Bound states of a waveguide junction with four leads

↑ · ↑ ·
A B C D
↓ · ↓ ·

The lettered columns are 1, 1, 2 and 2 wide, and the row is 1 high. Each arrow continues its row or column to infinity. With hard walls, bound the eigenvalues λₙ of −∇² below the continuum.

Bounds are rounded outwards (lower ones down, upper ones up). Gaps and binding energies come from the printed numbers.

The leads are 1 and 2 wide, so the continuum's edge is π²/4 = 2.467401. Cutting off the leads and separating these pieces, with Neumann conditions on all sides that aren't entirely wall, can only lower any level that lies below the edge:

piece | size | hard on | levels/π²
A | 1×1 | left | too high: (1/2)² + 0 = 1/4
B | 1×1 | bottom, top | too high: 0 + 1 = 1
C | 2×1 | no side | 0 + 0 = 0; too high: (1/2)² + 0 = 1/4
D | 2×1 | right, bottom, top | too high: (1/4)² + 1 = 17/16

With one value below 1/4, at most one level lies there. Hard walls around ABCD give 37/36, too high to show binding.

Cut each lead off. A hard wall at the cut raises the levels. A Robin wall with the coefficient κ = √(t − ε), where t is that lead's threshold, can only lower any level that lies below the energy ε. With ε at the edge, finite elements (Lehmann–Goerisch from below, Ritz from above) bracket the count:

lead kept, in widths | Robin levels ≥ | hard levels ≤ | count | time
0 | 1.632, 6.141 | 10.15 | 0 to 1 | 0.2 s
1/2 | 2.184, 3.544 | 3.040 | 0 to 1 | 0.4 s
3/2 | 2.308, 2.667 | 2.408, 3.267 | 1 | 0.5 s

Putting ε at the level gives the lower bound below, and trial tails that decay at the rate κ give the upper one. Binding is the edge minus the upper bound.

n | widest lead's κ | lower | upper | binding/edge | gap/binding
1 | 0.3519 | 2.34341 | 2.34348 | 5.02% | 0.056%

So exactly one level lies below the edge. The maps give the trial probabilities in percent (uncertified).

n = 1, with 70% in the leads (rounding makes the sum 99%):
<1 <1 29 <1